Cutting a C₁₁H₁₁ radical with one pentagon into fragments: lower bounds in the Hubbard model

The molecule is C₁₁H₁₁, with the SMILES [CH2]C1=C(C=C)C(=C)C(=C)C1=C. Its 11 carbons, numbered in that order, have one π orbital each, and the 11 bonds are 1–2–3–4–5, 6–7, 8–9, 10–11, 2–10, 3–6, 6–8 and 8–10. The Hamiltonian is H = −t Σ hᵢⱼ + U Σ nᵢ↑nᵢ↓, where hᵢⱼ = Σσ (c†ᵢσ cⱼσ + h.c.) hops along a bond. Here t = 1 and U = 3, so energies are in units of t.

We bound E₀, the lowest energy of this finite lattice model with 11 π electrons, using interacting pieces of at most six atoms.

Bounds are rounded outwards (lower ones down, upper ones up), unless marked “about”. Gaps and percentages come from the printed numbers.

From above, the best determinant found gives −6.048 and a Lanczos vector of spin 1/2 over 213,444 determinants gives E₀ ≤ −7.273, with a hopping energy of −11.3. For a lower bound, put xᵢ = nᵢ − 1 and qᵢ = xᵢ²/2. Since Σxᵢ = 0, the on-site terms equal 3Σqᵢ, and any multiple μΣxᵢ can be subtracted. If H is cut into pieces, E₀ is at least the sum of their lowest eigenvalues, each taken over all electron numbers N and spins S (Anderson's bound).

Start with the connected triples. Each term is shared equally among those of the 16 pieces that contain it. Here μ = 0. Like pieces share a row.

piece | how many | N, S | energy ≥
−(1/2)h₁₂ − (1/4)h₂₃ + (3/2)q₁ + (3/7)q₂ + (3/8)q₃ | 2 | 3, 1/2 | −0.72662
−(1/2)h₁₂ − (1/4)h₂,₁₀ + (3/2)q₁ + (3/7)(q₂ + q₁₀) | 6 | 3, 1/2 | −0.72323
−(1/4)h₂₃ − (1/3)h₃₄ + (3/7)q₂ + (3/8)q₃ + q₄ | 2 | 3, 1/2 | −0.54107
−(1/4)(h₂₃ + h₃₆) + (3/7)(q₂ + q₆) + (3/8)q₃ | 1 | 3, 1/2 | −0.49356
−(1/4)(h₂₃ + h₂,₁₀) + (3/7)(q₂ + q₁₀) + (3/8)q₃ | 2 | 3, 1/2 | −0.49022
−(1/4)(h₂,₁₀ + h₈,₁₀) + (3/7)(q₂ + q₈ + q₁₀) | 2 | 3, 1/2 | −0.48371
−(1/3)h₃₄ − h₄₅ + (3/8)q₃ + q₄ + 3q₅ | 1 | 3, 1/2 | −1.32775

So E₀ ≥ −2×0.72662 − 6×0.72323 − 2×0.54107 − 0.49356 − 2×0.49022 − 2×0.48371 − 1.32775 = −10.64393. The pieces' ground states disagree: ⟨h₃₄⟩ is 0.59 in {3, 4, 5} but 1.37 in {3, 4, 6} (the symmetry-averaged trial state has 0.89), and ⟨q₃⟩ is 0.035 in {3, 4, 5} but 0.186 in {2, 3, 6} (the trial state has 0.143). Moving a little of a term to the piece where it contributes the higher energy raises the sum.

The next table tunes the shares, then adds a free-electron piece that spans the whole graph (its minimum is −Σ|one-electron levels|), and then lets overlapping pieces trade terms Sᵢ·Sⱼ, xᵢxⱼ and longer hops that cancel in the sum. Each entry has its own tuned μ. A piece that lies inside a larger one is dropped. A linking piece is a bond that those rings miss, with its neighbours if that makes at most six.

pieces | how many | atoms in each | equal | tuned | free piece | trades | gap/hopping energy | seconds
bonds | 11 | 2 | −15.393 | −15.247 | −10.851 | −10.851 | 32% | 0.8
stars (an atom and its neighbours) | 6 | 3–4 | −8.972 | −7.904 | −7.904 | −7.891 | 5.5% | 1.2
connected triples | 16 | 3 | −10.644 | −9.702 | −9.247 | −9.154 | 17% | 2.2
pentagons with linking pieces | 6 | 4–5 | −9.118 | −7.841 | −7.841 | −7.793 | 4.6% | 4.2
connected sets of four | 27 | 4 | −10.719 | −7.904 | −7.904 | −7.860 | 5.2% | 15
bonds with all their neighbours | 6 | 5–6 | −8.927 | −7.705 | −7.705 | −7.553 | 2.5% | 23

For the bonds with all their neighbours, the three steps remove 74%, 0% and 9% of the equal shares' gap. Without the free piece, the tuned bonds do worse than simply dropping U, which gives about −13.25.

Here is a whole certificate on the bonds with all their neighbours, with the shares from the column “tuned” rounded. Here μ = 0. Copies are images under the symmetry (1↔7, 2↔6, 8↔10, 9↔11). A piece's slack is its mean in the symmetry-averaged trial state less its bound.

piece | copies | N, S | energy ≥ | slack
−0.5h₁₂ − 0.45h₂₃ − 0.25h₂,₁₀ − 0.1(h₃₄ + h₃₆) + 1.65q₁ + 1.45q₂ + 0.95q₃ − 0.05q₁₀ | 2 | tie, 5 to 7 electrons | −0.952 | 0.092
−0.5(h₁₂ + h₂,₁₀ + h₁₀,₁₁) − 0.3h₂₃ − 0.25h₈,₁₀ + 1.35q₁ + 1.55(q₂ + q₁₁) + 0.05q₃ − 0.1q₈ + 1.6q₁₀ | 2 | 5, 1/2 or 7, 1/2 | −1.420 | 0.062
−0.15(h₂₃ + h₃₆) − 0.8h₃₄ − h₄₅ + q₃ + 3(q₄ + q₅) | 1 | tie, 4 to 6 electrons | −1.614 | 0.105
−0.25(h₂,₁₀ + h₆₈) − 0.5(h₈₉ + h₈,₁₀ + h₁₀,₁₁) + 1.55(q₈ + q₁₀) + 1.45(q₉ + q₁₁) | 1 | 6, 0 | −1.371 | 0.042

So E₀ ≥ −2×0.952 − 2×1.420 − 1.614 − 1.371 = −7.729. The slacks of all copies add up to 0.455, which is this certificate's gap up to rounding, and 40% of that lies in the piece on {1, 2, 3, 4, 6, 10} and its image. The best entry in the table of all the cuts gives −7.553 ≤ E₀ ≤ −7.273.